Barta's bound for the XY model on an 8-site fragment of the face-centred cubic lattice

For 8 spins 1/2, H = Σ (−SᵢˣSⱼˣ − SᵢʸSⱼʸ) over 12 bonds: 1–3, 1–4, 2–3, 2–6, 2–7, 3–4, 3–6, 3–7, 5–6, 5–8, 6–7, 6–8. Bound the lowest energy E with total Sᶻ = 0, and the step from E to the lowest energy with Sᶻ = 1.

Bounds are rounded outwards (lower ones down, upper ones up) unless marked “about”, and the stars' minima are rounded down. Errors and the step's range come from the printed bounds.

Every exchange element is −1/2, though the graph has odd loops, so E ≥ min Hψ/ψ for any ψ > 0 on the 70 configurations with 4 spins down. If a counts antiparallel bonds, ψ = 1 has Hψ/ψ = −0.5a. As a is at most 8 and averages 12×2×4×4/(8×7) = 48/7, −4 ≤ E ≤ −3.428.

Take ψ = tᵃ with t = 1.24. Exchanging an antiparallel bond's spins adds −½t^(the change in a) to the diagonal energy. The worst configuration at each a:
a | configurations | down spins of the worst | Hψ/ψ
8 | 28 | {1,2,3,5} | −½(6 + 2t⁻¹) ≥ −3.807
7 | 24 | {1,2,4,5} | −½(3t + 3 + t⁻²) ≥ −3.686
6 | 4 | {1,3,4,6} | −½(2t² + 2t⁻¹ + 2t⁻²) ≥ −2.995
5 | 8 | {1,3,4,5} | −½(3t² + t + 1) ≥ −3.427
4 | 6 | {2,3,6,7} | −½(4t³) ≥ −3.814
So E ≥ −3.814. Raising t worsens the row a = 4, and lowering it a = 8. Numerically, those values of a hold 1.0% and 68% of the true state's weight.

For comparison, a star of d bonds with Sᶻ = m has its lowest level at −Δ/4 − ½√((d+1)²/4 + (Δ² − 1)m²) if |m| ≤ (d − 1)/2, where Δ = 0 is the zz coupling. Its polarized states, at Δd/4, lie higher. H is half the sum of the stars of 2, 3 and 5 bonds around every site, with the minima −½√(1.5² − 1×0.5²), −4/4 and −6/4, so E ≥ ½(−4×0.708 − 2×1 − 2×1.5) = −3.916.

The eigenvector certifies −3.65790 ≤ E ≤ −3.65789. Barta's and Rayleigh's bounds, each optimized, with parameters counted after symmetry and errors relative to that upper end:
  tᵃ (1 parameter): −3.807 (4.1%) and −3.611 (1.3%)
  a factor per bond (5 parameters): −3.673 (0.41%) and −3.65782 (0.0019%)
  + pairs at distance 2 (5 parameters): −3.673 (0.41%) and −3.65782 (0.0019%)
  + all pairs (5 parameters): −3.673 (0.41%) and −3.65782 (0.0019%)
Rayleigh's best t is about 1.309, and at its unrounded value Barta's bound is about −4.5.

With 3 spins down, such functions give [−3.4326, −3.42779]. So by them alone the step lies between −3.4326 + 3.65782 = 0.22522 and −3.42779 + 3.673 = 0.24521. That sector's eigenvector certifies [−3.42792, −3.42791], and the two eigenvectors narrow the difference to [0.22997, 0.22999].